Band bottom of a tetragonal array of quantum dots with space group P4₂/m

A particle in the infinite continuum has H = −∇²/(4π²) + V. The cell is spanned by perpendicular vectors of lengths 1, 1 and 0.8. With centres in fractional coordinates, V = −1 in balls of radius 0.19 centred at (0.1, 3/4, 0), (1/4, 0.1, 1/2), (3/4, 0.9, 1/2) and (0.9, 1/4, 0); and V = 0 elsewhere. Bound its least energy E₀.

Bounds are rounded outwards (lower ones down, upper ones up), and each term in a sum's upper bound is rounded up. Percentage widths come from the printed numbers.

The balls fill f = 4×(4π/3)×0.19³/0.8 ≈ 0.143655 of the cell. So ⟨V⟩ ≈ −0.143655, its variance is σ² ≈ 0.123018, and −1 ≤ E₀ ≤ −0.1436. Wave vectors are listed in the reciprocal basis, so exp(2πi G·r) is periodic for integers G = (h, j, l), and |G|² = h² + j² + 1.5625l². The ground state is periodic, and every wave but the constant has kinetic energy t = |G|² ≥ 1. Temple's bound is ⟨V⟩ − σ²/(1 − 1 − ⟨V⟩) ≥ −1.000, no better than min V. Capping all those t at 1 lowers H to 1 + V minus the projector on the constant. So E is a lower bound if 1 + V − E is positive, with harmonic mean at least 1. At E = −0.3791 that mean is 1/(0.143655/0.3791 + 0.856345/1.3791) ≈ 1.00012.

The Fourier coefficients are V(G) = V f F S, where F = 3(sin x − x cos x)/x³ at x = 2π|G| × radius, and S is the mean of exp(−2πi G·r) over the centres. Let w sum |V(G)|² over a set of equivalent G, so that by Parseval the w total σ². Among the first shells, it vanishes for (0, 0, 1) and (1, 1, 0). Off the constant, H ≥ t − 1, so by the Schur complement any E below 0 with Σ w/(t − 1 − E) ≤ ⟨V⟩ − E is a lower bound. Try E = −0.2209, with F and w calculated from unrounded values:

G | count | t | x | F | S | w | w/(t − 0.7791) ≤
(1, 0, 0) | 4 | 1 | 1.19 | 0.865 | 0.405 | 0.010096 | 0.04571
(1, 0, 1) | 8 | 2.5625 | 1.91 | 0.679 | 0.405 | 0.01247 | 0.00700
(1, 1, 1) | 8 | 3.5625 | 2.25 | 0.576 | 0.588 | 0.01894 | 0.00681
(2, 0, 0) | 4 | 4 | 2.39 | 0.535 | −0.345 | 0.00281 | 0.00088
(2, 1, 0) | 4 | 5 | 2.67 | 0.447 | 0.071 | 8.31×10⁻⁵ | 0.00002
(1, 2, 0) | 4 | 5 | 2.67 | 0.447 | −0.880 | 0.01275 | 0.00303

The remaining 0.0659, or 54% of σ², has t ≥ 5.5625 and adds at most 0.01378. The total, 0.07723, is under ⟨V⟩ − E ≥ 0.07724, so E₀ ≥ −0.2209, which beats −0.3791.

In real space, cut out a ball of radius 0.269 around each dot, with a free (Neumann) wall, which can only lower the energy. These don't overlap, and H ≥ 0 between them. At E = −0.3769 the radial solution sin(qr)/r has q ≈ 4.9597, no node, and u′/u ≈ −1.6587 at r = 0.19. The outer solution, with decay rate 3.8574 and no slope at the wall, has the lower value −1.6593 there. Joined, they make a positive u with Hu ≥ Eu, so E₀ ≥ −0.3769, which is no better than −0.2209.

Now keep all waves below t = Λ, and write [g] for a function's matrix in them. Schur's bound subtracts ([V²] − [V]²)/(Λ − 1 − E) from [V]. Capping the kinetic energy at Λ replaces [V] by [1/(Λ + V − E)]⁻¹ − Λ + E, since a positive g is at least [1/g]⁻¹. Either way, E is a lower bound if t plus that matrix has no eigenvalue below E.

waves | Λ | Ritz (upper) | Schur | capped | width/(⟨V⟩ − E₀) | time
1 | 1 | −0.14 | −0.43 | −0.38 | 696% | 5 ms
19 | 3.56 | −0.158 | −0.204 | −0.199 | 119% | 6 ms
47 | 6.25 | −0.171 | −0.186 | −0.185 | 41% | 10 ms
153 | 13 | −0.1775 | −0.1806 | −0.1806 | 9.0% | 44 ms
395 | 24.25 | −0.1778 | −0.1793 | −0.1792 | 4.1% | 0.3 s
1011 | 45 | −0.17814 | −0.17867 | −0.17866 | 1.5% | 3.3 s

So −0.17866 ≤ E₀ ≤ −0.17814. The table's percentages take ⟨V⟩ − E₀ as 0.034485. From 153 waves on, the width falls about as Λ^−1.4. The Ritz state has kinetic energy 0.040, and 22% of its weight in the balls, which fill 14%.

Second-order perturbation theory has Σw/t ≈ 0.01010 + 0.00487 + 0.00532 + 0.00070 + 0.00002 + 0.00255, plus at most 0.01185. Its energy, in [−0.1791, −0.1672], isn't placed on either side of E₀ by these bounds.

At other strengths:

V scaled by | ⟨V⟩ | capped, one wave | E₀ from 395 waves
−1 | 0.1437 | 0.0746 | [0.11752, 0.11831]
0.25 | −0.0359 | −0.0452 | [−0.03790, −0.03782]
1 | −0.1437 | −0.3791 | [−0.1792, −0.1778]
4 | −0.5746 | −3.1807 | [−1.351, −1.316]